Li²⁺ in a spherical cavity: local-energy bounds

In atomic units, H = −½∇² − 3/r acts in the 3D continuum region r < 0.5, with ψ = 0 at r = 0.5. Bound E, the lowest level with ℓ = 2, from both sides. Levels are counted within that sector.

Bounds, including intermediate ones, are rounded outwards (lower ones down, upper ones up). Gaps and shortfalls come from the printed numbers.

Removing the wall at r = 0.5 lowers every level, to the Coulomb level n = 2 + 1 = 3, so E ≥ −3²/(2·3²) = −0.5000. A share 0.087 of the kinetic energy holds −3/r above its level n = 3, −0.5/0.087. The other 0.913 sees the empty cavity, whose lowest level exceeds 66.43, so E ≥ 0.913·66.43 − 0.5/0.087 ≥ 54.90. The tangent 3/r ≤ (19/32)/r² + 72/19 turns the empty cavity's Bessel order 5/2 into 9/4. That function's first positive zero exceeds 5.451, so E ≥ 5.451²/0.5 − 72/19 ≥ 55.63.

Put r = ½x and write the radial function as r² f(x). On 0 < x < 1,
  Hf = [−2x f″ − 12f′ − 6f]/x.
The boundary condition is f(1) = 0. If f > 0 inside, E lies between the extremes of the local energy e = Hf/f (Barta). For e to stay finite, f needs f′(0) = −½f(0) (the cusp) and f″(1) = −6f′(1).

Degree 3 allows:
  f = (1 − x)(2 + x − 2x²) = 2 − x − 3x² + 2x³,
  f′ = −1 − 6x + 6x²,
  f″ = −6 + 12x,
  x·Hf = 90x − 78x² − 12x³,
  e = (90 + 12x)/(2 + x − 2x²).
Expand both polynomials in x^j(1 − x)^(2 − j):
j | numerator | denominator | ratio
0 | 90 | 2 | 45.0
1 | 192 | 5 | 38.4
2 | 102 | 1 | 102.0
The denominators are positive, so f has no other zero and e is a weighted mean of the ratios. Rows 1 and 2 prove 38.4 ≤ E ≤ 102.0.

Degree 8 does better:
  f = (1 − x)(80 + 40x − 113x² − 46x³ + 63x⁴ + 38x⁵ − 46x⁶ + 11x⁷) = 80 − 40x − 153x² + 67x³ + 109x⁴ − 25x⁵ − 84x⁶ + 57x⁷ − 11x⁸,
  f′ = −40 − 306x + 201x² + 436x³ − 125x⁴ − 504x⁵ + 399x⁶ − 88x⁷,
  f″ = −306 + 402x + 1308x² − 500x³ − 2520x⁴ + 2394x⁵ − 616x⁶,
  x·Hf = 4524x − 2298x² − 8250x³ + 1846x⁴ + 11238x⁵ − 9072x⁶ + 1946x⁷ + 66x⁸,
  e = (4524 + 2226x − 6024x² − 4178x³ + 7060x⁴ − 2012x⁵ − 66x⁶)/(80 + 40x − 113x² − 46x³ + 63x⁴ + 38x⁵ − 46x⁶ + 11x⁷).
Expand both polynomials in x^j(1 − x)^(7 − j):
j | numerator | denominator | ratio
0 | 4524 | 80 | 56.550
1 | 33894 | 600 | 56.490
2 | 102336 | 1807 | 56.633
3 | 157432 | 2789 | 56.447
4 | 132968 | 2349 | 56.606
5 | 62254 | 1101 | 56.543
6 | 15282 | 270 | 56.600
7 | 1530 | 27 | 56.667
Rows 3 and 7 prove 56.447 ≤ E ≤ 56.667. Subdivision sharpens that to 56.535 ≤ E ≤ 56.667, with e least near x = 0.09.

The next level in the sector is Δ ≈ 96.6 higher. Polynomials fitted to flatten e about a numerical solution's energy, checked exactly, give:
degree | lower | upper | gap/Δ | seconds
5 | 54.3 | 58.5 | 0.043 | 0.007
7 | 56.48 | 56.64 | 0.0017 | 0.01
9 | 56.5619 | 56.5648 | 3.0e-5 | 0.02
11 | 56.563357 | 56.563392 | 3.6e-7 | 0.02

At E ≈ 56.563 the eigenfunction's series begins 1 − 0.5x − 1.91x² + 0.828x³ + 1.43x⁴ − 0.555x⁵, and f/80 begins 1 − 0.5x − 1.91x² + 0.838x³ + 1.36x⁴ − 0.313x⁵. The printed f of degree 8 has ⟨r⟩ ≈ 0.3201, against 0.3201 for the eigenfunction (both uncertified). Its bounds are 0.0014 Δ apart, while its mean energy is only 2.9e-8 Δ above E (from unrounded values). The comparison bounds fall short of the best upper bound by 0.59 Δ (free atom), 0.017 Δ (shared kinetic energy) and 0.0097 Δ (inverse-square tangent).

Local-energy bounds on the lowest level at four values of ℓ:
ℓ | lower | upper
0 | 3.933 | 3.934
1 | 29.079 | 29.080
2 | 56.563 | 56.564
3 | 88.532 | 88.533
So E lies above the lowest levels of ℓ = 0 and 1, and below every level of ℓ = 3.